Three charges: a lower bound from the local energy, built term by term

Particles 1 and 2 move with masses 1 and 10 and charges −1 and −1, around a fixed particle 3 of charge 2. The distances of 1 and 2 from 3 are a and b, and from each other u. Throughout, ∇² stands for Σ∇ᵢ²/mᵢ and ∇f·∇g for Σ∇ᵢf·∇ᵢg/mᵢ, summed over the moving particles. E is the ground-state energy. In units with ħ = 1, in which the Coulomb energy of unit charges at unit distance is 1,
  H = −∇²/2 + V, with V = −2/a − 2/b + 1/u.
A large variational calculation gives E ≈ −20.5059 (computed), and the continuum starts at −20. The task is to prove a lower bound without a basis set.

The configurations are |a − b| ≤ u ≤ a + b. The cosines of the triangle's angles at 1, 2 and 3 are c₁ = (a² + u² − b²)/(2au), c₂ = (b² + u² − a²)/(2bu) and c = (a² + b² − u²)/(2ab). The lowest state is unique and has no nodes, so it is a function of a, b and u. With Δ = ∇²,
  |∇a|² = 1, |∇b|² = 1/10, |∇u|² = 11/10, ∇a·∇b = 0, ∇a·∇u = c₁, ∇b·∇u = c₂/10, Δa = 2/a, Δb = 1/(5b), Δu = 11/(5u).

The local energy of φ = exp(−S) is
  W = Hφ/φ = V + ΔS/2 − |∇S|²/2.
For any state ψ of this form, integration by parts gives ⟨ψ|H − W|ψ⟩ = ∫|∇ψ − ψ∇φ/φ|²/2 ≥ 0, so E ≥ inf W (Barta's inequality). Here S must be finite inside the region. It may have cusps, but no kink across a surface, which would add a delta function to W. W is concave in the coefficients of S, so optimizing them is a convex problem with one constraint for each configuration, and only a few constraints are active. Adding a multiple of f to S changes W at the rate Δf/2 − ∇S·∇f. It can raise the best bound by at most its coefficient times the sum of these rates, weighted by the active constraints' Lagrange multipliers. Limits are for ε → 0⁺. Where W diverges, the constraint is that its leading coefficient is not negative, and the rates are those of that coefficient. The rates use the printed coefficients. Multipliers and optimized values are only computed. The multipliers add up to 1, apart from those where W diverges, and negligible ones are left out. “Proved” means that W ≥ the bound, with its denominators cleared, was verified rigorously for all configurations by Bernstein subdivision. Proved bounds are rounded down, and the gaps and their percentages come from the bounds and E as printed.

Start with S = αa + βb + γu, for which
  W = (α − 2)/a + (β − 20)/(10b) + (11γ + 10)/(10u) − α²/2 − β²/20 − 11γ²/20 − αγc₁ − βγc₂/10.
With γ = 0, β = 20 and α = 2, E ≥ −22 is proved, which leaves a gap of 1.5 to the computed E.
At the optimum, the active constraints are:
  (1) a = 1/ε + 0.2, b = 0.2, u = 1/ε (particle 1 far away, in line on the same side of 3): W → −α²/2 − αγ − β²/20 + βγ/10 − 11γ²/20 + β/2 − 10, multiplier 1
  (2) a = 0.2 + ε, b = ε, u = 0.2 (particle 2 at 3, in line on the same side of 3): εW → β/10 − 2, multiplier 15
  (3) a = ε, b = 0.2 + ε, u = 0.2 (particle 1 at 3, in line on the same side of 3): εW → α − 2, multiplier 2
Constraint (1) lies on a = 1/ε + ℓ, b = ℓ, u = 1/ε for some ℓ, where
  W → (β − 20)/(10ℓ) − (α + γ)²/2 − (β − γ)²/20.

Each new term comes from a scan of simple ones, with constants sized from the variational wave function. Every candidate in turn is added, with all the coefficients roughly optimized, and one is picked by how much of the gap it closes, with a penalty for a long Δf. The other candidates shown are sampled afterwards, favouring those that gain, but leaving out any that beat it or nearly tie. Pairs of the candidates shown are tried too, though some may be skipped. A pair is kept only if it looks clearly better than those tried that include the term picked and have no tiny coefficient. The search also tries dropping a term that it added earlier, or changing any constant in it. These tries are reported only when they are adopted.

Round 1. About 190 candidates are tried for a term δf, including these:
  f = (a − b)/(0.5 + u), Δf = 2/(a(0.5 + u)) − 1/(5b(0.5 + u)) − 11(a − b)/(5u(0.5 + u)²) + (c₂ − 10c₁)/(5(0.5 + u)²) + 11(a − b)/(5(0.5 + u)³).
  f = a²/(b + u), Δf = 6/(b + u) − a²/(5b(b + u)²) − 11a²/(5u(b + u)²) − 4ac₁/(b + u)² + 2a²(6 + c₂)/(5(b + u)³).
  f = ln(1 + a − b + u), Δf = 2/(a(1 + a − b + u)) − 1/(5b(1 + a − b + u)) + 11/(5u(1 + a − b + u)) − (11 + 10c₁ − c₂)/(5(1 + a − b + u)²).
One more from the sample is left out, because its weighted sum of rates is unreliable.
With all the coefficients optimized again:
  f | rates at (1), (2), (3) | weighted sum | best δ | bound
  (a − b)/(0.5 + u) | 0, −0.14, 1.4 | 0.7 | no gain (meaning under about 1% of what is left to gain)
  a²/(b + u) | −2.5, −0.1, 0 | −4 | −0.42 | −21.21
  ln(1 + a − b + u) | 0, −0.071, 1 | 0.94 | no gain
Keep a²/(b + u), so that S = αa + βb + γu + δa²/(b + u).
With δ = −0.42, γ = −0.25, β = 19.58 and α = 2, E ≥ −21.23 is proved, which leaves a gap of 0.72.
At the optimum, the active constraints are:
  (1) a = 1/ε, b = 1/ε² + 1/ε, u = 1/ε² (both far away, in line on the same side of 3): W → −α²/2 + αγ − β²/20 − βγ/10 − 11γ²/20, multiplier 0.71
  (2) a = 1/ε², b = 1/ε, u = 1/ε² + 1/ε (both far away, in line on opposite sides of 3): W → −α²/2 − αγ − αδ − β²/20 − βγ/10 + βδ/5 − 11γ²/20 − 4γδ/5 − 7δ²/10, multiplier 0.29
  (3) a = 1/ε + ε, b = ε, u = 1/ε (particle 2 at 3, particle 1 far away, in line on the same side of 3): εW → β/10 − δ/10 − 2, multiplier 18
  (4) a = ε, b = 0.8ε, u = 1.8ε (both at 3, in line on opposite sides of 3): the coefficient of 1/ε in W, multiplier 1.2
  (5) a = ε, b = 1/ε + ε, u = 1/ε (particle 1 at 3, particle 2 far away, in line on the same side of 3): εW → α − 2, multiplier 0.78

Round 2. About 190 candidates are tried for a term ηf, including these:
  f = (a − b)²/(5 + a + b)³, Δf = 4(a − b)/(a(5 + a + b)³) − 2(a − b)/(5b(5 + a + b)³) + 11/(5(5 + a + b)³) − 6(a − b)²/(a(5 + a + b)⁴) − 3(a − b)²/(5b(5 + a + b)⁴) − 54(a − b)/(5(5 + a + b)⁴) + 66(a − b)²/(5(5 + a + b)⁵).
  f = b²/(0.2 + b), Δf = 3/(5(0.2 + b)) − 3b/(5(0.2 + b)²) + b²/(5(0.2 + b)³).
  f = ln(0.2 + b), Δf = 1/(5b(0.2 + b)) − 1/(10(0.2 + b)²).
  f = ln(0.5 + b + u), Δf = 1/(5b(0.5 + b + u)) + 11/(5u(0.5 + b + u)) − (6 + c₂)/(5(0.5 + b + u)²).
  f = ln(0.03 + b), Δf = 1/(5b(0.03 + b)) − 1/(10(0.03 + b)²).
  f = ln(2 + b + u), Δf = 1/(5b(2 + b + u)) + 11/(5u(2 + b + u)) − (6 + c₂)/(5(2 + b + u)²).
With all the coefficients optimized again:
  f | rates at (1), (2), (3), (4), (5) | weighted sum | best η | bound
  (a − b)²/(5 + a + b)³ | 0, 0, 0, 0, 0 | 0 | no gain
  b²/(0.2 + b) | −1.9, −2.0, 0, 0, 0 | −1.9 | −0.48 | −20.90
  ln(0.2 + b) | 0, 0, 0.5, 0.63, 0 | 9.8 | 0.081 | −20.86
  ln(0.5 + b + u) | 0, 0, 0, 1.5, 0 | 1.8 | 0.094 | −21.09
  ln(0.03 + b) | 0, 0, 3.3, 4.2, 0 | 64 | 0.020 | −20.94
  ln(2 + b + u) | 0, 0, 0, 0.37, 0 | 0.44 | 0.39 | −21.13
Keep ln(0.2 + b), so that S = αa + βb + γu + δa²/(b + u) + η ln(0.2 + b).
With η = 0.08, δ = −0.4, γ = −0.4, β = 19.28 and α = 2.07, E ≥ −20.88 is proved, which leaves a gap of 0.37.
At the optimum, the active constraints are:
  (1) a = 1/ε + 0.053, b = 0.055, u = 1/ε + 0.002 (particle 1 far away, 22° apart as seen from 3): multiplier 0.49
  (2) a = 1/ε + 0.002, b = 0.055, u = 1/ε + 0.053 (particle 1 far away, 158° apart as seen from 3): multiplier 0.26
  (3) a = 1/ε + 0.011, b = 0.053, u = 1/ε + 0.042 (particle 1 far away, 126° apart as seen from 3): multiplier 0.19
  (4) a = 1/ε, b = 1/ε² + 1/ε, u = 1/ε² (both far away, in line on the same side of 3): W → −α²/2 + αγ − β²/20 − βγ/10 − 11γ²/20, multiplier 0.06
  (5) a = ε, b = 0.53ε, u = 1.53ε (both at 3, in line on opposite sides of 3): the coefficient of 1/ε in W, multiplier 1.3

Round 3. About 190 candidates are tried for a term ζf, including these:
  f = ln(0.5 + a), Δf = 2/(a(0.5 + a)) − 1/(0.5 + a)².
  f = (a − b)/(2 + u), Δf = 2/(a(2 + u)) − 1/(5b(2 + u)) − 11(a − b)/(5u(2 + u)²) + (c₂ − 10c₁)/(5(2 + u)²) + 11(a − b)/(5(2 + u)³).
  f = ln(0.5 + a + b), Δf = 2/(a(0.5 + a + b)) + 1/(5b(0.5 + a + b)) − 11/(10(0.5 + a + b)²).
  f = u²/(1 + a + b + u), Δf = 33/(5(1 + a + b + u)) − 2u²/(a(1 + a + b + u)²) − u²/(5b(1 + a + b + u)²) − u(33 + 20c₁ + 2c₂)/(5(1 + a + b + u)²) + 2u²(11 + 10c₁ + c₂)/(5(1 + a + b + u)³).
With all the coefficients optimized again:
  f | rates at (1), (2), (3), (4), (5) | weighted sum | best ζ | bound
  ln(0.5 + a) | 0, 0, 0, 0, 2 | 2.6 | 0.094 | −20.69
  (a − b)/(2 + u) | 0, 0, 0, 0, 0.41 | 0.53 | 0.34 | −20.76
  ln(0.5 + a + b) | 0, 0, 0, 0, 2.4 | 3.1 | 0.082 | −20.70
  u²/(1 + a + b + u) | 0.80, −2.0, −1.5, 1.5, 0 | −0.32 | −0.20 | −20.81
Keep ln(0.5 + a), so that S = αa + βb + γu + δa²/(b + u) + η ln(0.2 + b) + ζ ln(0.5 + a).
With ζ = 0.09, η = 0.1, δ = −0.42, γ = −0.43, β = 19.23 and α = 1.93, E ≥ −20.696 is proved, which leaves a gap of 0.19.
At the optimum, the active constraints are:
  (1) a = 1.244, b = 0.048, u = 1.244 (89° apart as seen from 3): multiplier 0.867
  (2) a = 0.4, b = 1/ε + 0.4, u = 1/ε (particle 2 far away, in line on the same side of 3): W → −α²/2 + αγ − 10αζ/9 − β²/20 − βγ/10 − 11γ²/20 + 10γζ/9 − 50ζ²/81 + 5α/2 + 175ζ/81 − 5, multiplier 0.07
  (3) a = 0.178, b = 0.022, u = 0.2 (in line on opposite sides of 3): multiplier 0.03
  (4) a = 0.2, b = 0.9, u = 0.7 (in line on the same side of 3): multiplier 0.03
  (5) a = 0.063, b = 0.016, u = 0.079 (in line on opposite sides of 3): multiplier 0.003
Constraint (2) lies on a = ℓ, b = 1/ε + ℓ, u = 1/ε for some ℓ, where
  W → (α − 2)/ℓ − (β + γ)²/20 + ζ/(ℓ(0.5 + ℓ)) − ζ/(2(0.5 + ℓ)²) − (α − γ + ζ/(0.5 + ℓ))²/2.

Round 4. Try other constants in the term ln(0.2 + b), written as ln(k + b):
  k = 0.03: −20.834
  k = 0.1: −20.734
  k = 0.5: −20.661
Keep k = 0.5, so that S = αa + βb + γu + δa²/(b + u) + η ln(0.5 + b) + ζ ln(0.5 + a).
With ζ = 0.1, η = 0.3, δ = −0.41, γ = −0.42, β = 19.08 and α = 1.91, E ≥ −20.668 is proved, which leaves a gap of 0.16.
At the optimum, the active constraints are:
  (1) a = 1.358, b = 0.052, u = 1.354 (84° apart as seen from 3): multiplier 0.83
  (2) a = 0.351, b = 0.023, u = 0.374 (in line on opposite sides of 3): multiplier 0.09
  (3) a = 0.21, b = 0.76, u = 0.55 (in line on the same side of 3): multiplier 0.08

Round 5. About 190 candidates are tried for a term κf, including these:
  f = b²/(a + u), Δf = 3/(5(a + u)) − 2b²/(a(a + u)²) − 11b²/(5u(a + u)²) − 2bc₂/(5(a + u)²) + b²(21 + 20c₁)/(5(a + u)³).
  f = ln(0.02 + b²), Δf = 3/(5(0.02 + b²)) − 2b²/(5(0.02 + b²)²).
  f = (b − u)³/(0.5 + a)², Δf = 3(b − u)²/(5b(0.5 + a)²) − 33(b − u)²/(5u(0.5 + a)²) + 6(6 − c₂)(b − u)/(5(0.5 + a)²) − 4(b − u)³/(a(0.5 + a)³) + 12c₁(b − u)²/(0.5 + a)³ + 6(b − u)³/(0.5 + a)⁴.
  f = (u − a)²/(1 + a + u), Δf = −4(u − a)/(a(1 + a + u)) + 22(u − a)/(5u(1 + a + u)) + (21 − 20c₁)/(5(1 + a + u)) − 2(u − a)²/(a(1 + a + u)²) − 11(u − a)²/(5u(1 + a + u)²) − 2(u − a)/(5(1 + a + u)²) + (21 + 20c₁)(u − a)²/(5(1 + a + u)³).
With all the coefficients optimized again:
  f | rates at (1), (2), (3) | weighted sum | best κ | bound
  b²/(a + u) | 0.035, 0.28, −8.4 | −0.62 | −0.26 | −20.616
  ln(0.02 + b²) | 3.0, 9.9, −4.6 | 3.0 | 0.019 | −20.633
  (b − u)³/(0.5 + a)² | −0.43, 1.1, −0.61 | −0.31 | −0.0087 | −20.659
  (u − a)²/(1 + a + u) | 0.027, 0.0061, 2.1 | 0.19 | 0.031 | −20.657
Keep b²/(a + u), so that S = αa + βb + γu + δa²/(b + u) + η ln(0.5 + b) + ζ ln(0.5 + a) + κb²/(a + u).
With κ = −0.26, ζ = 0.18, η = 0.005, δ = −0.27, γ = −0.29, β = 19.76 and α = 1.573, E ≥ −20.622 is proved, which leaves a gap of 0.12.
At the optimum, the active constraints are:
  (1) a = 1.427, b = 0.069, u = 1.402 (67° apart as seen from 3): multiplier 0.722
  (2) a = 0.508, b = 0.025, u = 0.533 (in line on opposite sides of 3): multiplier 0.24
  (3) a = 1/ε + 1, b = 1, u = 1/ε (particle 1 far away, in line on the same side of 3): multiplier 0.02
  (4) a = 0.09, b = 0.23, u = 0.32 (in line on opposite sides of 3): multiplier 0.01
  (5) a = 0.4, b = 1/ε + 0.4, u = 1/ε (particle 2 far away, in line on the same side of 3): multiplier 0.008

Round 6. The term ln(0.5 + b) now adds little, as the others alone can reach −20.617.
Drop it, so that S = αa + βb + γu + δa²/(b + u) + ζ ln(0.5 + a) + κb²/(a + u).
With κ = −0.27, ζ = 0.2, δ = −0.26, γ = −0.28, β = 19.778 and α = 1.54, E ≥ −20.622 is proved, which leaves a gap of 0.12.
At the optimum, the active constraints are:
  (1) a = 1.06, b = 0.053, u = 1.053 (81° apart as seen from 3): multiplier 0.63
  (2) a = 0.513, b = 0.025, u = 0.538 (in line on opposite sides of 3): multiplier 0.2
  (3) a = 1/ε² + 1/ε, b = 1/ε, u = 1/ε² (both far away, in line on the same side of 3): W → −α²/2 − αγ − αδ − β²/20 + βγ/10 − 11γ²/20 − γδ − δ²/2, multiplier 0.15
  (4) a = 0.11, b = 0.34, u = 0.45 (in line on opposite sides of 3): multiplier 0.01
  (5) a = 0.4, b = 1/ε + 0.4, u = 1/ε (particle 2 far away, in line on the same side of 3): multiplier 0.01

Round 7. About 190 candidates are tried for a term ηf, including these:
  f = au/(10 + a + u)², Δf = 11a/(5u(10 + a + u)²) + 2u/(a(10 + a + u)²) + 2c₁/(10 + a + u)² − 4a(11 + 5c₁)/(5(10 + a + u)³) − 4u(2 + c₁)/(10 + a + u)³ + 3au(21 + 20c₁)/(5(10 + a + u)⁴).
  f = (b − u)²/(0.5 + b + u).
  f = u²/(5 + a + b)², Δf = 33/(5(5 + a + b)²) − 4u²/(a(5 + a + b)³) − 2u²/(5b(5 + a + b)³) − 4u(10c₁ + c₂)/(5(5 + a + b)³) + 33u²/(5(5 + a + b)⁴).
  f = u²/(0.5 + a + b)², Δf = 33/(5(0.5 + a + b)²) − 4u²/(a(0.5 + a + b)³) − 2u²/(5b(0.5 + a + b)³) − 4u(10c₁ + c₂)/(5(0.5 + a + b)³) + 33u²/(5(0.5 + a + b)⁴).
  f = a²/(5 + a), Δf = 6/(5 + a) − 6a/(5 + a)² + 2a²/(5 + a)³.
  f = (a − b)²/(0.5 + a + b), Δf = 4(a − b)/(a(0.5 + a + b)) − 2(a − b)/(5b(0.5 + a + b)) + 11/(5(0.5 + a + b)) − 2(a − b)²/(a(0.5 + a + b)²) − (a − b)²/(5b(0.5 + a + b)²) − 18(a − b)/(5(0.5 + a + b)²) + 11(a − b)²/(5(0.5 + a + b)³).
With all the coefficients optimized again:
  f | rates at (1), (2), (3), (4), (5) | weighted sum | best η | bound
  au/(10 + a + u)² | 0.0023, 0.0039, 0, 0.035, 0 | 0.0026 | 21 | −20.591
  (b − u)²/(0.5 + b + u) | 0.57, −2.9, 7.0, 0.74, 0 | 0.84 | 0.032 | −20.606
  u²/(5 + a + b)² | 0.024, −0.027, 0, −0.025, 0 | 0.0095 | no gain
  u²/(0.5 + a + b)² | 0.24, −2.8, 0, −4.2, 0 | −0.45 | −0.024 | −20.614
  a²/(5 + a) | 0.053, 0.28, −1, 0.50, 0.22 | −0.053 | no gain
  (a − b)²/(0.5 + a + b) | 0.28, −1.3, 5.0, −3.0, −3.3 | 0.60 | 0.032 | −20.610
Keep au/(10 + a + u)², so that S = αa + βb + γu + δa²/(b + u) + ζ ln(0.5 + a) + κb²/(a + u) + ηau/(10 + a + u)².
With η = 20, κ = −0.35, ζ = 0.35, δ = −0.23, γ = −0.37, β = 19.804 and α = 1.24, E ≥ −20.596 is proved, which leaves a gap of 0.090.

In all, S = 1.24a + 19.804b − 0.37u − 0.23a²/(b + u) + 0.35 ln(0.5 + a) − 0.35b²/(a + u) + 20au/(10 + a + u)²
gives E ≥ −20.596. The gap is 6.0% of the first one, and 18% of the binding energy. Optimized, all the terms give −20.591, and leaving out one that was added earlier would give:
  without a²/(b + u): −20.94
  without ln(0.5 + a): −20.87
  without b²/(a + u): −21.17